Delsarte–Yudin bounds for 49 particles on the sphere S² with the harmonic contact repulsion max(0, 1 − r/1.4)²

N = 49 classical particles lie on the unit sphere in ℝ³, and r is the chord between two. The energy E sums max(0, 1 − r/1.4)² over all 1176 pairs, and E₀ is its minimum. Particles may coincide.

Bounds are rounded outwards (lower ones down, upper ones up). Gaps and the slack on the trial come from the printed bounds.

Write max(0, 1 − r/1.4)² as f(t), with t = x·y = 1 − r²/2. The zonal polynomials of S² are P₁ = t, P₂ = (3t² − 1)/2, P₃ = (5t³ − 3t)/2, P₄ = (35t⁴ − 30t² + 3)/8, P₅ = (63t⁵ − 70t³ + 15t)/8, … By the addition theorem, each structure factor S_k = 1 + (2/49) Σ_pairs P_k(t) is a sum of squares. For h = Σ c_k P_k,
E = 1200.5 c₀ − 24.5 h(1) + Σ_pairs (f − h) + 24.5 Σ_(k≥1) c_k S_k,
so E₀ ≥ 1200.5 c₀ − 24.5 h(1) if h ≤ f and c₁, c₂, … ≥ 0. Numerically f = 0.0817 + 0.197 P₁ + 0.210 P₂ + 0.149 P₃ + 0.0793 P₄ + 0.0427 P₅ + 0.0331 P₆ + 0.0286 P₇ + 0.0208 P₈ + … No coefficient with 1 ≤ k ≤ 20 is below −10⁻⁵.

Linear programs find h, and interval arithmetic proves h ≤ f. The dual optimum (uncertified) gives a particle w partners at each contact point t, and its first negative S_k shows the least degree worth trying next. Up to degree 1 nothing beats h = 0 noticeably.
degree | t (w) with w ≥ 0.01 | f(t) | lower bound | next S_k ≤ −0.002 (k ≤ 30) | seconds
2 | −1 (12), 0.305 (36) | 0, 0.025 | 21.9 | S₃ = −25 | 0.03
3 | −0.587 (23.9), 0.543 (24.1) | 0, 0.101 | 59.1 | S₄ = −17 | 0.08
4 | −1 (5.1), −0.347 (21.9), 0.107 (4.1), 0.668 (16.9) | 0, 0, 0.002, 0.175 | 72.43 | S₅ = −16 | 0.06
5 | −0.929 (4.5), −0.587 (13), 0.094 (18.7), 0.759 (11.9) | 0, 0, 0.001, 0.254 | 74.55 | S₆ = −4.9 | 0.1
7 | −0.866 (8.2), −0.362 (15.5), 0.297 (15.5), 0.81 (8.8) | 0, 0, 0.023, 0.313 | 76.37 | S₈ = −10 | 0.07
9 | −1 (1.4), −0.796 (8), −0.38 (11.8), 0.116 (11.9), 0.554 (9.2), 0.858 (5.6) | 0, 0, 0, 0.003, 0.106, 0.384 | 77.270 | S₁₁ = −8.1 | 0.08
12 | −0.941 (3.7), −0.704 (7.8), −0.326 (10.4), 0.117 (11), 0.538 (9.3), 0.854 (5.9) | 0, 0, 0, 0.003, 0.098, 0.377 | 77.319 | S₁₅ = −4.6 | 0.1
30 | −0.954 (2.8), …, 0.461 (4.3), 0.58 (5.5), 0.719 (0.2), 0.856 (5.7) | 0, …, 0.067, 0.119, 0.216, 0.38 | 77.4293 | – | 0.2

The best of 300 descents has, numerically, the point group C3, 17 kinds of site and the Delaunay coordinations 5 (×12), 6 (×37), with t from −0.986 to 0.878. Its S_k start 8×10⁻⁷, 9.8×10⁻⁶, 5.5×10⁻⁵, 6.5×10⁻⁵, 0.00025, 0.0098, 0.0084, 0.038. Its verified energy gives 77.4293 ≤ E₀ ≤ 77.5110. Random positions average 96.04, so the correlation energy (the amount that the upper bound saves) is 18.53. Relative to the correlation energy, the gap is 300% at degree 2, 99% at 3, 27% at 4, 16% at 5, 6.2% at 7, 1.3% at 9, 1.0% at 12 and 0.44% at 30.

A short certificate is exactly
h = 0.079426 + 0.19124 P₁ + 0.2016 P₂ + 0.137 P₃ + 0.06518 P₄ + 0.02766 P₅ + 0.01764 P₆ + 0.01265 P₇ + 0.00531 P₈ + 0.00061 P₉,
with h ≤ f proved on 27 subintervals. It has h(1) = 0.738316 against f(1) = 1, so E₀ ≥ 77.262. Its slack on the trial is 0.249. From unrounded values, the S_k supply 5.3% of that. The table shares out the rest, assigning the trial's pairs to the nearest local minimum of f − h.
t | P₁, P₂, P₃, P₄, P₅, P₆, P₇, P₈, P₉ | f | h | pairs | share of slack
−1 | −1, 1, −1, 1, −1, 1, −1, 1, −1 | 0 | −0.000004 | 66 | 4.7%
−0.796 | −0.796, 0.45, −0.067, −0.245, 0.404, −0.386, 0.224, 0.003, −0.204 | 0 | −0.000009 | 189 | 5.8%
−0.38 | −0.38, −0.283, 0.433, −0.075, −0.295, 0.268, 0.063, −0.28, 0.144 | 0 | −0.000008 | 270 | 20.8%
0.116 | 0.116, −0.48, −0.17, 0.325, 0.204, −0.228, −0.224, 0.151, 0.232 | 0.002524 | 0.002515 | 264 | 35.2%
0.554 | 0.554, −0.04, −0.406, −0.364, −0.038, 0.265, 0.305, 0.085, −0.182 | 0.105877 | 0.105869 | 243 | 18.4%
0.858 | 0.858, 0.604, 0.292, −0.015, −0.256, −0.391, −0.403, −0.307, −0.139 | 0.383589 | 0.383588 | 144 | 9.8%

The same h gives E₀ ≥ 0.039713N² − 0.369158N for every N.
N | lower | upper
47 | 70.375 | 70.624
48 | 73.779 | 74.008
49 | 77.262 | 77.5110
50 | 80.824 | 81.080
51 | 84.466 | 84.722